Zero-point isotope shift between ⁹Be⁷⁸Se and ⁹Be⁸⁰Se

The ¹Σ⁺ state of ⁹Be⁷⁸Se, not rotating, is modelled in cm⁻¹ on the whole line by

H = −4.695504 d²/dx² + V, V = 35160y² + 500y³ + 200y⁴ − 700y⁵, y = 1 − e⁻ˣ < 1.

Here x = 1.5(r − 1.901) for a bond length r in Å, and the reduced mass 8.077869 u gives the kinetic coefficient K = 4.695504. V was fitted to CCSD(T)/def2-TZVPP energies from 1.63 to 2.27 Å (rms error 1 cm⁻¹ about its unrounded minimum) and made to keep a single well outside that range; the rounded numbers define H.

For ⁹Be⁸⁰Se (reduced mass 8.098873 u) V is the same and K = 4.683326. With E(K) the lowest eigenvalue, bound Δ = E(4.695504) − E(4.683326), and the rms spread of r in ⁹Be⁷⁸Se. All claims are about this model, not about experiment.

Bounds, including derived ones and any figure marked "at least", are rounded outwards (lower ones down, upper ones up). Percentages of Δ come from the printed bounds, and ⟨V⟩ is the printed upper bound less the kinetic energy.

Sturm's theorem gives V ≥ 35049(y + 7×10⁻⁵)² − 0.05, a Morse curve, so at each K used below

E(K) ≥ 1.00007√(35049K) − K/4 − 0.05.

This is 404.480 for ⁹Be⁷⁸Se and 403.956 for ⁹Be⁸⁰Se. The state exp(−px − be⁻ˣ) has kinetic energy Kp/2. For ⁹Be⁷⁸Se, p = 86.01 and b = 86.5 give 201.930150 and ⟨V⟩ ≈ 203.250358, so E ≤ 405.180508, with energy variance 0.2822. For ⁹Be⁸⁰Se, p = 86.21 and b = 86.7 give 201.874767 and ⟨V⟩ ≈ 202.781468, so E ≤ 404.656235, with energy variance 0.3663. From V ≥ 35000y², the next levels are at least 1205.6 and 1204. Temple's inequality subtracts 0.2822/800.42 and 0.3663/799.34, leaving the lower bounds 405.180154 and 404.655775.

Subtracting gives −0.2 ≤ Δ ≤ 1.3 with the Morse bound, which does not even fix the sign. But H is linear in K, so E(K) is concave, and the slope Δ/0.012178 lies between those of chords reaching a distance h further out on either side, to fictitious masses. Errors in E are then multiplied by 0.012178/h, while curvature costs more as h grows. With h = 0.7, the Morse formula gives E(5.395504) ≥ 433.495 and E(3.983326) ≥ 372.626, so

(433.495 − 405.180508)/0.7 ≤ Δ/0.012178 ≤ (404.656235 − 372.626)/0.7, or 0.492 ≤ Δ ≤ 0.558.

The table repeats this with three grades of bound on E, each also calculated at the fictitious masses. The last multiplies the trial state by a sextic in y (4 ms per mass), which gives [405.1803683, 405.1803684] and [404.6560733, 404.6560734] for the two real ones.

Δ from | Morse | Temple | Temple, 7 functions
subtraction | [−0.2, 1.3] | [0.52391, 0.52474] | [0.5242949, 0.5242951]
h = 2 | [0.47, 0.61] | [0.47, 0.60] | [0.47, 0.60]
h = 0.7 | [0.492, 0.558] | [0.505, 0.546] | [0.505, 0.546]
h = 0.2 | [0.474, 0.573] | [0.518, 0.531] | [0.518, 0.531]
h = 0.05 | [0.35, 0.70] | [0.5224, 0.5262] | [0.5225, 0.5261]
h = 0.009 | [−0.5, 1.5] | [0.5231, 0.5254] | [0.5237, 0.5249]

With the Morse bound, chords at h = 0.7 narrow the width from 286% of Δ to 13%. With Temple's, subtraction (0.16% of Δ) beats the best chords (0.44%, at h = 0.009). With 7 functions, subtraction (3.8×10⁻⁵% of Δ) beats the best chords (0.23%, at h = 0.009). The table's best ends give 0.5242949 ≤ Δ ≤ 0.5242951 cm⁻¹. The harmonic rule √35160·(√4.695504 − √4.683326) = 0.5272434 is too high by at least 0.0029; less the Morse term 0.012178/4 it is 0.5241989, too low by at least 9.5×10⁻⁵.

The slope dE/dK is ⟨−d²/dx²⟩. Chords to K = 4.695504 ± 0.005, with 11 functions, put it between 43.013 and 43.0361, so Heisenberg's inequality gives Var x ≥ 1/(4·43.0361). In the other direction, the sum rule Σₙ(Eₙ − E₀)|x₀ₙ|² = 4.695504 gives Var x ≤ 4.695504/(E₁ − E₀). From V ≥ 35000y², E₂ ≥ 1997, and Lehmann's method with 10 functions proves E₁ − E₀ ≥ 803.512. Dividing by the scale 1.5 Å⁻¹, the rms spread of r in ⁹Be⁷⁸Se lies in [5.081, 5.097] pm. A grid solution has 5.089 pm, with 0.57% of the sum rule beyond n = 1 (both uncertified). The harmonic value 5.0676 pm is too low by at least 0.013 pm.

Gaps and ratios use the printed bounds unless stated. Intermediate decimals and uncertified values are each rounded from full precision.